A one-dimensional cluster A₂BC with contact forces

The real line holds two bosons A of mass 3, one particle B of mass 3 and one particle C of mass 1. H = Σpᵢ²/2mᵢ + Σgᵢⱼδ(xᵢ − xⱼ) over six pairs (ħ = 1), where g(AA) = −2, g(AB) = −4, g(AC) = −3 and g(BC) = −1. Is A₂BC stable, and where is the bottom E of its spectrum?

Decimal bounds, including those on the margin of stability, are rounded outwards (lower ones down, upper ones up). Percentages come from the printed bounds.

A pair of reduced mass μ has the cusp exp(−κ|x|), with κ = −μg: κ(AA) = 2 × 3/2 = 3, κ(AB) = 4 × 3/2 = 6, κ(AC) = 3 × 3/4 = 9/4 and κ(BC) = 1 × 3/4 = 3/4. So A₂ is bound at −½ × 3 × 2 = −3, AB is bound at −½ × 6 × 4 = −12, AC is bound at −½ × 9/4 × 3 = −27/8 and BC is bound at −½ × 3/4 × 1 = −3/8.

Hall–Post: the internal kinetic energy is the sum of the pairs' relative ones with weights (mᵢ + mⱼ)/10, and each weight divides that pair's energy. That gives E ≥ −3/(3/5) − 2 × 12/(3/5) − 2 × (27/8)/(2/5) − (3/8)/(2/5) = −1005/16 = −62.8125.

Barta: E is at least the least Hψ/ψ of any positive ψ. The product ψ of the six cusps cancels every δ, and decays in each gap at the rate a = Σκ of the pairs spanning it. With vᵢ = −∂ᵢ ln ψ/mᵢ, the six orderings up to reflection have
ordering | a | v | Hψ/ψ = −Σ½mv² | probability
AABC | 45/4, 33/2, 21/4 | −15/4, −7/4, 15/4, 21/4 | −675/32 − 147/32 − 675/32 − 441/32 = −969/16 | 0.1920
AACB | 45/4, 33/2, 51/4 | −15/4, −7/4, 15/4, 17/4 | −675/32 − 147/32 − 225/32 − 867/32 = −957/16 | 0.0791
ABAC | 45/4, 12, 21/4 | −15/4, −1/4, 9/4, 21/4 | −675/32 − 3/32 − 243/32 − 441/32 = −681/16 | 0.2640
ABCA | 45/4, 12, 45/4 | −15/4, −1/4, 3/4, 15/4 | −675/32 − 3/32 − 9/32 − 675/32 = −681/16 | 0.1232
ACAB | 45/4, 12, 51/4 | −15/4, −3/4, −1/4, 17/4 | −675/32 − 9/32 − 3/32 − 867/32 = −777/16 | 0.1087
BAAC | 51/4, 12, 21/4 | −17/4, 1/4, 9/4, 21/4 | −867/32 − 3/32 − 243/32 − 441/32 = −777/16 | 0.2330
The least value, in AABC, proves E ≥ −969/16 = −60.5625. The probabilities go as 1/Πa, and averaging with their unrounded values gives E ≤ −262587/5312 ≤ −49.4327.

The v need not be a gradient. Squaring ∂ᵢ + mᵢvᵢ proves E ≥ −max Σ½mv² whenever the separation speeds of two neighbours, before and after their exchange, add up to at least −2g: 4 for AA, 8 for AB, 6 for AC and 2 for BC. The optimum rounds to this, with v reversed and negated in mirror images.
ordering | v | Σ½mv²
AABC | −3.48, −1.48, 3.35, 4.79 | 49.757
AACB | −3.5, −1.5, 3.32, 3.88 | 49.8428
ABAC | −3.99, −0.49, 2.68, 5.43 | 49.75635
ABCA | −4.08, −0.21, 0.79, 4.04 | 49.8302
ACAB | −3.89, −1.12, 0.06, 4.19 | 49.6649
BAAC | −4.27, 0.23, 2.23, 5.46 | 49.79385
In ABAC, for instance, AB has 3.5 + 4.5 = 8 with BAAC, BA has 3.17 + 4.83 = 8 with AABC and AC has 2.75 + 3.25 = 6 with ABCA. Hence E ≥ −49.8428.

For an upper bound, let the rate in a gap depend freely on the two groups that it separates: a = 11.4 for A–ABC, 12.6 for B–A₂C, 5.3 for C–A₂B, 15.8 for A₂–BC and 12.5 for AB–AC.
ordering | probability | v | Σ½mv² | contacts Σga
AABC | 0.2021 | −3.8, −22/15, 3.5, 5.3 | 57.31 | −22.8 − 63.2 − 5.3 = −91.3
AACB | 0.0850 | −3.8, −22/15, 3.2, 4.2 | 56.47 | −22.8 − 47.4 − 12.6 = −82.8
ABAC | 0.2555 | −3.8, −11/30, 2.4, 5.3 | 44.55 | −45.6 − 50 − 15.9 = −111.5
ABCA | 0.1188 | −3.8, −11/30, 1.1, 3.8 | 44.13 | −45.6 − 12.5 − 34.2 = −92.3
ACAB | 0.1075 | −3.8, −1.1, −1/30, 4.2 | 48.73 | −34.2 − 37.5 − 50.4 = −122.1
BAAC | 0.2311 | −4.2, 1/30, 2.4, 5.3 | 49.15 | −50.4 − 25 − 15.9 = −91.3
The unrounded entries give E ≤ −49.5649, and sums of 3, 8 and 24 such functions, with identical particles told apart and then symmetrized, give −49.5874, −49.6365 and −49.6532 (1.0 s).

Against E ≤ −49.6532, relative gaps are 27% for Hall–Post, 22% for Barta and 0.24% for the unrounded v, whose bound is −49.7712 (20 ms). Uncertified, the optimum's multipliers (and the trial state) give probability 0.244 (0.253) to ABAC, 0.228 (0.228) to BAAC and 0.221 (0.211) to AABC, the trial state's three likeliest orderings, while ⟨δ⟩ is 6.03 (6.12) for AA, 7.55 (7.50) for AB, 3.93 (3.91) for AC and 3.53 (3.56) for BC.

The same bound on the fragments gives thresholds of at least −34.4736 for C + A₂B, at least −17.7536 for A + ABC, −123/8 for AB + AC, at least −13.2751 for B + A₂C and −27/8 for A₂ + BC. So A₂BC is stable, by at least 15.1796, or about 31% of |E|.